Is the CCSD density matrix that of any state? Glyoxylic acid (C₂H₂O₃) with C1–O1 at 1.9 Å, (10e, 9o)

The model geometry is planar Cs, with these bond lengths in Å: C1–O1 1.32; C1–O2 1.20; C1–C2 1.53; C2–O3 1.19; O1–H1 0.97; C2–H2 1.10. Angles: O1–C1–C2 113°, O2–C1–C2 123°, O3–C2–C1 125°, H2–C2–C1 112°, H1–O1–C1 112°. Dihedrals: O1–C1–C2–O3 0°, H1–O1–C1–C2 180°. From there C1–O1 is set to 1.9 Å, the pieces moving rigidly. H is the Coulomb Hamiltonian of 10 electrons in the 9 natural orbitals of a ¹A′ CASSCF/6-31G solution, with 14 inner orbitals (14 a′) kept full. This finite model is defined by its integrals in double precision, and its lower bounds say nothing about the continuum.

Orbitals (Cs labels; main atomic weights):
1 (a″): O1 2pπ
2 (a′): σ(O1–H1); O1 2p 67%, H1 1s 29%
3 (a″): π(C1–O2, C1–C2); O2 2p 44%, C1 2p 31%
4 (a″): π(C2–O3); O3 2p 48%, C2 2p 28%
5 (a′): σ(C1–O1); O1 2p 64%, C1 2p 23%
6 (a″): π*(C1–O2, C2–O3); C2 2p 28%, O3 2p 27%, C1 2p 23%
7 (a′): σ*(C1–O1); C1 2p 35%, O1 2p 34%
8 (a″): π*(C–O, C–C); C1 2p 37%, C2 2p 30%, O2 2p 15%
9 (a′): σ*(O1–H1); H1 1s 60%, O1 2p 24%

The determinant Φ with occupations |222220000⟩ lies at −301.2130 hartree. E is H's lowest singlet eigenvalue, in millihartree (mEh) from there, and −E will be called the correlation energy. Which positivity conditions do the CCSD moments break, and does that take the CCSD energy below E?

Energy bounds are rounded outwards (lower ones down, upper ones up), and the Hartree–Fock, MP2, CCSD and CCSD(T) energies towards E. The bounds' gaps, and the percentages that follow, come from the printed numbers.

⟨H⟩ is linear in the one- and two-electron density matrices (the moments), so its minimum under conditions that every state obeys is a lower bound, here certified in interval arithmetic. The minimizing moments are called the optimum. With annihilators a, occupations n = a†a and their total N, ⟨B†B⟩ ≥ 0 for any linear combination B of monomials aa (D), a†a† (Q) or a†a (G). For aaa (T1) or a†aa (T2), the three-electron terms cancel in ⟨B†B + BB†⟩ ≥ 0. The moments are spin-invariant, and obey the sum rules ⟨X(N − 10)⟩ = ⟨XS_z⟩ = 0 for X = 1 or a†a.

Full CI (2,676 ¹A′ functions) gives a state Ψ with the leading weights |222220000⟩ 0.844, |222200200⟩ 0.042, |221121010⟩ 0.026, |222022000⟩ 0.024, |220222000⟩ 0.0099, |202220002⟩ 0.0085. Ψ proves E ≤ −172.646 and is numerically exact, so a lower bound's gap to that is its own slack. MP2, CCSD (iterated from the CISD amplitudes) and CCSD(T) are floating-point values for the same H, on the restricted Hartree–Fock solution that Φ relaxes to. Its HOMO–LUMO gap is 0.58 hartree. In mEh from Φ, it lies at −2.118, MP2 at −114.709, CCSD at −170.595 and CCSD(T) at −171.810.

The CCSD moments are symmetrized matrix elements between its left (Λ) and right states. They obey the sum rules and give its energy, but since the two states differ, squares need not be positive. Like the optima, they are uncertified. In this selection, n with no arrow counts both spins, and S is an orbital's spin.
rounded mean of | Ψ | CCSD | DQG+T1+T2 | DQG
n₁ | 1.988 | 1.993 | 1.988 | 1.977
n₂ | 1.973 | 1.974 | 1.973 | 1.969
n₃ | 1.923 | 1.924 | 1.923 | 1.921
n₄ | 1.894 | 1.895 | 1.893 | 1.890
n₅ | 1.889 | 1.893 | 1.889 | 1.880
n₆ | 0.122 | 0.118 | 0.122 | 0.140
n₇ | 0.112 | 0.108 | 0.112 | 0.123
n₈ | 0.072 | 0.069 | 0.072 | 0.068
n₉ | 0.027 | 0.027 | 0.028 | 0.032
a†₇↑a†₇↓a₅↓a₅↑ | −0.209 | −0.212 | −0.209 | −0.214
a†₆↑a†₆↓a₄↓a₄↑ | −0.155 | −0.156 | −0.156 | −0.162
a†₆↑a†₆↓a₃↓a₃↑ | −0.101 | −0.100 | −0.101 | −0.094
S₆·S₈ | −0.029 | −0.030 | −0.029 | −0.028
S₃·S₄ | −0.021 | −0.022 | −0.021 | −0.020

An eigenvalue is the least value of a condition's mean square over B with coefficients of norm 1. For the CCSD moments:
condition | eigenvalue | its operator B
D | −0.00029 | 0.96 a₈↓a₈↑ − 0.15 a₈↓a₆↑ + 0.15 a₈↑a₆↓ − 0.12 a₇↓a₇↑ + …
Q | −0.00021 | 0.67 a†₅↑a†₅↓ − 0.64 a†₃↑a†₃↓ − 0.23 a†₁↑a†₁↓ − 0.17 a†₂↑a†₂↓ + 0.14 a†₇↑a†₇↓ + …
G | −0.00039 | 0.44 a†₅↑a₇↑ − 0.44 a†₅↓a₇↓ + 0.38 a†₄↑a₈↑ − 0.38 a†₄↓a₈↓ − 0.27 a†₃↑a₆↑ + …
T1 | −0.00021 | 0.81 a₇↓a₇↑a₁↑ − 0.39 a₉↓a₉↑a₁↑ + 0.17 a₅↓a₅↑a₁↑ + 0.17 a₉↓a₆↑a₂↑ + 0.16 a₉↓a₈↑a₂↑ + …
T2 | −0.0014 | 0.39 n₈↓a₆↑ + 0.30 n₆↓a₆↑ − 0.25 a†₃↓a₈↑a₄↓ + 0.23 n₈↑a₆↑ − 0.22 a†₃↑a₈↑a₄↑ + …

CCSD violates D, for example on orbitals 3 [π(C1–O2, C1–C2)], 4 [π(C2–O3)] and 8 [π*(C–O, C–C)]. Take B₁ = a₃↓a₃↑, B₂ = a₄↓a₄↑ and B₃ = a₈↓a₈↑.
rounded mean of | Ψ | CCSD
B₁†B₁ = n₃↑n₃↓ | 0.94685 | 0.94679
B₂†B₂ = n₄↑n₄↓ | 0.93236 | 0.93245
B₃†B₃ = n₈↑n₈↓ | 0.01370 | 0.01269
B₁†B₂ = a†₃↑a†₃↓a₄↓a₄↑ | 0.01687 | 0.01748
B₁†B₃ = a†₃↑a†₃↓a₈↓a₈↑ | −0.08082 | −0.08262
B₂†B₃ = a†₄↑a†₄↓a₈↓a₈↑ | −0.07493 | −0.07384
For B = B₁ + B₂ + 12B₃, the last column gives ⟨B†B⟩ = 0.94679 + 0.93245 + 144×0.01269 + 2×0.01748 − 24×0.08262 − 24×0.07384 = −0.01348, against 0.14775 in Ψ.

CCSD violates Q, for example on orbitals 5 [σ(C1–O1)] and 7 [σ*(C1–O1)]. Take B₁ = a†₇↑a†₇↓ and B₂ = a†₅↑a†₅↓.
rounded mean of | Ψ | CCSD
B₁†B₁ = (1−n₇↑)(1−n₇↓) = 1 − n₇↑ − n₇↓ + n₇↑n₇↓ | 0.93710 | 0.94023
B₂†B₂ = (1−n₅↑)(1−n₅↓) = 1 − n₅↑ − n₅↓ + n₅↑n₅↓ | 0.04818 | 0.04788
B₁†B₂ = a₇↓a₇↑a†₅↑a†₅↓ = a†₅↑a†₅↓a₇↓a₇↑ | −0.20933 | −0.21230
In the last column the cross term's size exceeds the Cauchy–Schwarz limit √(0.94023×0.04788) = 0.21217. For B = 2B₁ + 9B₂, ⟨B†B⟩ = 4×0.94023 + 81×0.04788 − 36×0.21230 = −0.00360, against 0.11510 in Ψ.

CCSD violates G, for example on orbitals 2 [σ(O1–H1)], 5 [σ(C1–O1)], 7 [σ*(C1–O1)] and 9 [σ*(O1–H1)]. Take B₁ = a†₇↑a₂↓, B₂ = a†₂↑a₉↓ and B₃ = a†₅↑a₉↓.
rounded mean of | Ψ | CCSD
B₁†B₁ = n₂↓(1−n₇↑) = n₂↓ − n₂↓n₇↑ | 0.933424 | 0.934574
B₂†B₂ = (1−n₂↑)n₉↓ = n₉↓ − n₂↑n₉↓ | 0.010642 | 0.010426
B₃†B₃ = (1−n₅↑)n₉↓ = n₉↓ − n₅↑n₉↓ | 0.002577 | 0.001701
B₁†B₂ = a†₂↓a₇↑a†₂↑a₉↓ = −a†₂↑a†₂↓a₉↓a₇↑ | −0.007750 | −0.007628
B₁†B₃ = a†₂↓a₇↑a†₅↑a₉↓ = a†₂↓a†₅↑a₉↓a₇↑ | −0.040105 | −0.039662
B₂†B₃ = −n₉↓a†₅↑a₂↑ | −0.000302 | −0.000309
For B = B₁ + B₂ + 23B₃, the last column gives ⟨B†B⟩ = 0.934574 + 0.010426 + 529×0.001701 − 2×0.007628 − 46×0.039662 − 46×0.000309 = −0.009093, against 0.433077 in Ψ.

CCSD violates T1, for example on orbitals 1 [O1 2pπ], 2 [σ(O1–H1)], 5 [σ(C1–O1)], 6 [π*(C1–O2, C2–O3)], 7 [σ*(C1–O1)], 8 [π*(C–O, C–C)] and 9 [σ*(O1–H1)]. Take B₁ = a₅↑a₂↑a₁↑, B₂ = a₉↑a₈↑a₅↑, B₃ = a₉↑a₆↑a₅↑ and B₄ = a₉↑a₇↑a₁↑ (braces are anticommutators).
rounded mean of | Ψ | CCSD
{B₁†, B₁} = n₁↑n₂↑n₅↑ + (1−n₁↑)(1−n₂↑)(1−n₅↑) = 1 − n₁↑ − n₂↑ − n₅↑ + n₁↑n₂↑ + n₁↑n₅↑ + n₂↑n₅↑ | 0.929268 | 0.931377
{B₂†, B₂} = n₅↑n₈↑n₉↑ + (1−n₅↑)(1−n₈↑)(1−n₉↑) | 0.051010 | 0.052055
{B₃†, B₃} = n₅↑n₆↑n₉↑ + (1−n₅↑)(1−n₆↑)(1−n₉↑) | 0.049702 | 0.051941
{B₄†, B₄} = n₁↑n₇↑n₉↑ + (1−n₁↑)(1−n₇↑)(1−n₉↑) | 0.004168 | 0.002262
{B₁†, B₂} = [n₅↑ + (1−n₅↑)]a†₁↑a†₂↑a₉↑a₈↑ = a†₁↑a†₂↑a₉↑a₈↑ | 0.008257 | 0.008031
{B₁†, B₃} = [n₅↑ + (1−n₅↑)]a†₁↑a†₂↑a₉↑a₆↑ = a†₁↑a†₂↑a₉↑a₆↑ | 0.007941 | 0.007692
{B₁†, B₄} = [n₁↑ + (1−n₁↑)]a†₂↑a†₅↑a₉↑a₇↑ = a†₂↑a†₅↑a₉↑a₇↑ | −0.023447 | −0.022694
{B₂†, B₃} = [n₅↑n₉↑ − (1−n₅↑)(1−n₉↑)]a†₈↑a₆↑ = −(1 − n₅↑ − n₉↑)a†₈↑a₆↑ | −0.001050 | −0.000627
{B₂†, B₄} = [n₉↑ + (1−n₉↑)]a†₅↑a†₈↑a₇↑a₁↑ = a†₅↑a†₈↑a₇↑a₁↑ | −0.007965 | −0.006725
{B₃†, B₄} = [n₉↑ + (1−n₉↑)]a†₅↑a†₆↑a₇↑a₁↑ = a†₅↑a†₆↑a₇↑a₁↑ | −0.008471 | −0.006916
For B = B₁ + 6B₂ + 6B₃ + 45B₄, the last column gives ⟨B†B + BB†⟩ = 0.931377 + 36×0.052055 + 36×0.051941 + 2025×0.002262 + 12×0.008031 + 12×0.007692 − 90×0.022694 − 72×0.000627 − 540×0.006725 − 540×0.006916 = −0.009285, against 2.128206 in Ψ.

The lower bounds L are:
conditions | L | gap over −E | seconds
DQ | −1688.604 | 878% | 0.5
DQG | −182.793 | 5.9% | 0.5
DQG+T1 | −176.351 | 2.1% | 1.4
DQG+T1+T2 | −173.087 | 0.26% | 12
Each comes with an identity ⟨H⟩ − L = a sum of squares, which holds for any moments that obey the sum rules. Split by condition, the certificates found give, in mEh:
certificate | moments | D | Q | G | T1 | T2 | rounding | ⟨H⟩ − L
DQ | Ψ | 81.943 | 1434.014 | – | – | – | 0.001 | 1515.958
DQ | CCSD | 79.021 | 1438.988 | – | – | – | 0.000 | 1518.009
DQG | Ψ | 0.904 | 1.657 | 7.586 | – | – | 0.000 | 10.147
DQG | CCSD | 0.789 | 1.909 | 9.501 | – | – | −0.001 | 12.198
DQG+T1 | Ψ | 0.039 | 0.207 | 1.904 | 1.553 | – | 0.002 | 3.705
DQG+T1 | CCSD | 0.030 | 0.269 | 3.768 | 1.689 | – | 0.000 | 5.756
DQG+T1+T2 | Ψ | 0.001 | 0.016 | 0.152 | 0.013 | 0.259 | 0.000 | 0.441
DQG+T1+T2 | CCSD | 0.001 | 0.097 | 0.630 | 0.053 | 1.711 | 0.000 | 2.492

CCSD is at least 2.051 mEh above E (about 1.2% of −E), although no state has its moments. CCSD(T) is at least 0.836 mEh above E (about 0.48% of −E). MP2 is at least 57.937 mEh above E (about 34% of −E).